Closed-walk bounds for the Γ-matrix Kitaev model on the bilayer Shastry–Sutherland lattice, K = (2, 3, 2)

Eight-level systems, each with seven anticommuting Hermitian matrices Γ that square to 1, sit on the infinite bilayer Shastry–Sutherland lattice. Its 2D cell has eight sites (A1 to A8), and A2(0,1) is A2 shifted by (0,1) cells. Each cell's 24 bonds form three symmetry classes:
class 1, K₁ = 2: A1–A2, A1–A2(0,1), A1–A3, A1–A3(−1,0), A2–A4, A2–A4(−1,0), A3–A4, A3–A4(0,1), A5–A6, A5–A6(1,0), A5–A8, A5–A8(0,−1), A6–A7, A6–A7(0,−1), A7–A8, A7–A8(−1,0) (in a layer, making separate nets)
class 2, K₂ = 3: A1–A4(−1,1), A2–A3, A5–A7(1,−1), A6–A8 (in a layer, making dimers)
class 3, K₃ = 2: A1–A7, A2–A6, A3–A8, A4–A5 (rungs, making dimers)
A site uses a different Γ for each of its bonds in H = Σ K ΓᵢΓⱼ. Bound the ground-state energy per site, e, without assuming a flux sector.

Bounds are rounded outwards (lower ones down, upper ones up), and any percentage after “over” down. Gaps come from the printed bounds.

Kitaev's mapping turns H into free Majorana fermions with conserved bond signs uᵢⱼ = −uⱼᵢ = ±1. For the best signs, e = −⟨|ε|⟩/2, averaged over the eigenvalues ε of Mᵢⱼ = iKuᵢⱼ. Row sums show |ε| ≤ 13. The moments μₙ = ⟨εⁿ⟩ count closed walks, and odd loops cancel against their reverses. Let w₁, w₂, w₃, w₄ be the mean product of iu around these loops, from −1 (π flux) to 1:
w₁: A1–A2–A6–A7, eight squares a cell
w₂: A2–A3–A8–A6, two squares a cell
w₃: A1–A2–A4(−1,0)–A3(−1,0), four squares a cell
w₄: A1–A2–A4–A3, four squares a cell
With ΣK² = 29 at A1,
  μ₂ = 29
  μ₄ = 1521 + 128w₁ + 72w₂ + 64w₃ + 64w₄
  μ₆ = 95165 + 19200w₁ + 9720w₂ + 9600w₃ + 8736w₄ + 17088v
where −1 ≤ v ≤ 1 averages the 128 further loops a cell that 6 steps can trace.

Cauchy–Schwarz gives e ≥ −√μ₂/2 ≥ −2.6926. An even polynomial that touches t = |ε| from above at 4 and 8 uses more:
  180224 + 19200t² − 192t⁴ + t⁶ − 110592t = (t − 4)²(t − 8)²(176 + 24t + t²) ≥ 0.
Averaging gives 110592⟨|ε|⟩ ≤ 540157 − 5376w₁ − 4104w₂ − 2688w₃ − 3552w₄ + 17088v, which is at most 572965, at w₁ = −1, w₂ = −1, w₃ = −1, w₄ = −1 and v = 1. So e ≥ −572965/221184 > −2.5905.

For a trial sector, take u = 1 along each bond as listed, but −1 on A1–A3, A1–A3(−1,0) and A2–A3, repeated in every cell. Then w₁ = −1, w₂ = −1, w₃ = −1 and w₄ = −1, and this sector has μ₄ = 1193 and μ₆ = 61925. Hölder's inequality gives e ≤ −√(μ₂³/μ₄)/2 ≤ −2.2607, and polynomials under |ε| of degree 8 and 60 give −2.5149 and −2.5669. An uncertified band sum is −2.5669.

Any even polynomial above |ε| on [0, 13] bounds e from below once every loop is given its worst flux. A linear program picks one of each degree, and Sturm's theorem checks it. The last two columns describe the uncertified optimum, and like the gap they use the loop relations.
degree | loop types | e ≥ | with loop relations | relative gap to −2.5669 | touches at t | w₁, w₂, w₃, w₄
2 | 0 | −2.6926 | −2.6926 | 4.9% | 5.4 | –
4 | 4 | −2.6425 | −2.6425 | 2.9% | 5.1, 13.0 | −1, −1, −1, −1
6 | 18 | −2.5877 | −2.5756 | 0.34% | 4.2, 7.7 | −1, −1, −1, −1
8 | 129 | −2.5877 | −2.5731 | 0.24% | 4.1, 7.6, 13.0 | −1, −1, −1, −1
The 1614 loop relations at degree 8 are among the linear inequalities that follow when two loops' signs fix that of a third.

The best lower bound is the table's entry for degree 8 with loop relations, from a separate polynomial that isn't printed. So −2.5731 ≤ e ≤ −2.5669. At degree 8 with the loop relations, w₁ ≥ −0.88 would force e ≥ −2.5666, so over 94% of those squares have π flux; and w₂ ≥ −0.81 would force e ≥ −2.5665, so over 90% of those squares have π flux; and w₃ ≥ −0.79 would force e ≥ −2.5667, so over 89% of those squares have π flux. Only w₁, w₂ and w₃ were tested in this way.